Lehmann's bounds on two ¹Σ⁺ levels of two electrons on three charges 3/2 (line with spacings R and 5R/4, R = 1 bohr)

Two electrons move in the continuum around fixed point charges: X(1), X(2) and X(3) lie on a line in that order, with spacings R and 5R/4, where R = 1. In atomic units Ĥ = h₁ + h₂ + 1/r₁₂, with h = −∇²/2 − (3/2)/r_X(1) − (3/2)/r_X(2) − (3/2)/r_X(3). Energies omit the Coulomb energy among the centres, (9/4)/1 + (9/4)/1.25 + (9/4)/2.25 = 5.05. The point group is C∞v, of whose rotations about the z axis only multiples of 45° are used to sort the states. In the sector ¹Σ⁺ (totally symmetric), the levels are E₀ ≤ E₁ ≤ …, with each multiplet counted once. Enclose the lowest few together.

Energy bounds are rounded outwards (lower ones and ρ down, upper ones up), and certified gaps are rounded up. The height above E₀ and its percentage come from the printed bounds.

The states of h below −0.49 are counted by the eigenvalues above 1 of its Birman–Schwinger kernel. Expanding that in 1518 Sturmians, with a bound on the rest, shows that eigenvalue number 31 is at most 0.953, so there are only 30: 10×σ + 6×π + 3×δ + φ. Gaussian orbitals |i⟩ approximate those, and 5×σ + 3×π + δ more allow for correlation. Bounds on their residuals prove h ≥ Σ eᵢ|i⟩⟨i| − 0.49(1 − P), where P projects on all 43. These are the main ones used below, with their radius about the centre of charge, their mean inverse distance from each kind of centre (which shows where they sit) and their e:

orbital | √⟨r²⟩ | ⟨1/r_X(1)⟩ | ⟨1/r_X(2)⟩ | ⟨1/r_X(3)⟩ | e
1σ | 0.966 | 1.17 | 1.64 | 0.82 | −3.814
2σ | 1.40 | 1.02 | 0.85 | 1.29 | −2.778
3σ | 1.83 | 0.87 | 1.02 | 0.80 | −1.782
4σ | 2.4 | 0.57 | 0.53 | 0.54 | −1.341
5σ | 3.2 | 0.43 | 0.41 | 0.47 | −1.109
6σ | 4.0 | 0.37 | 0.43 | 0.34 | −0.854

Without repulsion a configuration has its bare energy, the sum of its e. A state with an electron outside P is only known to lie above −3.814 − 0.49 = −4.304, a ceiling on every bound from these orbitals. Bazley's projection restores part of the repulsion: by Cauchy–Schwarz, 1/r₁₂ is at least the operator that is (Q r₁₂ Q)⁻¹ on a set Q of configurations and 0 elsewhere, so that replacement lowers every level.

Alone in Q, a configuration is lifted by 1/⟨r₁₂⟩, which is less than its true ⟨1/r₁₂⟩, while the others stay at their bare energies. The lowest few are:

sector | configuration | bare | ⟨r₁₂⟩ | bare + 1/⟨r₁₂⟩ | ⟨1/r₁₂⟩
¹Σ⁺ | (1σ)² | −3.814 − 3.814 = −7.628 | 1.215 | −6.80 | 1.09
¹Σ⁺ | 1σ 2σ | −3.814 − 2.778 = −6.592 | 1.309 | −5.83 | 1.01
¹Σ⁺ | 1σ 3σ | −3.814 − 1.782 = −5.596 | 1.789 | −5.04 | 0.881
¹Σ⁺ | (2σ)² | −2.778 − 2.778 = −5.556 | 1.732 | −4.98 | 0.851
¹Σ⁺ | 1σ 4σ | −3.814 − 1.341 = −5.155 | 2.397 | −4.74 | 0.537
¹Σ⁺ | 1σ 5σ | −3.814 − 1.109 = −4.923 | 3.118 | −4.60 | 0.423
¹Σ⁺ | 1σ 6σ | −3.814 − 0.854 = −4.668 | 3.819 | −4.41 | 0.375

That projection supplies a ρ ≤ Eₙ. Take the lowest n Ritz functions ψ of K correlated Gaussians, with upper bounds λ and residuals r = (Ĥ − λ)ψ. If their matrix of (Ĥ − x)(Ĥ − ρ) has k negative eigenvalues, then at least k levels lie between x and ρ, so Eₙ₋ₖ > x. That is Lehmann's bound. Even with half its kinetic energy, h is certified to stay above −5.2. So with T the electrons' kinetic energy and any s > 0, Ĥ + c ≥ (T + s)/2 for c = 10.4 + s/2. Dividing the product by Ĥ + c gives a weighted bound, in which (ρ + c)μ takes the place of ‖r‖² when x is near λ, for a certified μ ≥ 2⟨r|(T + s)⁻¹|r⟩. For comparison, "one by one" estimates the gap from applying that to single functions from the top down, each taking as its ρ the better of the result for the level above and Bazley's bound on it.

¹Σ⁺ has 15·16/2 (σ⊗σ) + 9·10/2 (π⊗π) + 4·5/2 (δ⊗δ) + 1·2/2 (φ⊗φ) = 176 configurations. With Q made from the lowest orbitals:

orbitals | size of Q | E₀ ≥ | E₁ ≥ | E₂ ≥
1 | 1 | −6.805 | −6.592 | −5.596
2 | 3 | −6.783 | −5.818 | −5.596
3 | 6 | −6.755 | −5.811 | −5.155
5 | 7 | −6.749 | −5.811 | −5.155
8 | 13 | −6.744 | −5.797 | −5.044
13 | 22 | −6.739 | −5.781 | −5.034
18 | 47 | −6.733 | −5.777 | −5.023
30 | 83 | −6.729 | −5.772 | −5.017
36 | 121 | −6.719 | −5.733 | −4.999
43 | 176 | −6.683 | −5.713 | −4.968

Take n = 2, ρ = −4.968, s = 2 and c = 11.4. In brackets is each Ritz value's gap to its weighted lower bound, with both rounded outwards:

K | λ₀ | λ₁ | seconds
8 | −6.571 (0.548) | −5.580 (1.366) | 0.1
16 | −6.618 (0.187) | −5.638 (0.554) | 0.3
32 | −6.637 (0.041) | −5.662 (0.142) | 0.6
64 | −6.6410 (0.0070) | −5.668 (0.025) | 1.7
128 | −6.64166 (0.00078) | −5.6698 (0.0029) | 5.3
256 | −6.641736 (0.000077) | −5.66995 (0.00028) | 20

At K = 256, the certified gaps compare with the estimates from the matrix's diagonal alone:

level | ‖r‖²/(ρ − λ) | unweighted gap | μ(ρ + c)/(ρ − λ) | weighted gap | one by one
E₀ | 0.122/1.673736 ≈ 0.073 | 0.073 | 1.97×10⁻⁵·6.432/1.673736 ≈ 7.6×10⁻⁵ | 0.000077 | 0.00012
E₁ | 0.135/0.70195 ≈ 0.19 | 0.20 | 2.97×10⁻⁵·6.432/0.70195 ≈ 0.00027 | 0.00028 | 0.00027

level | leading configurations (uncertified) | best enclosure | height above E₀
E₀ | (1σ)² 95% | [−6.641813, −6.641736] | —
E₁ | 1σ 2σ 94% | [−5.67023, −5.66995] | [0.971506, 0.971863] (±0.018%)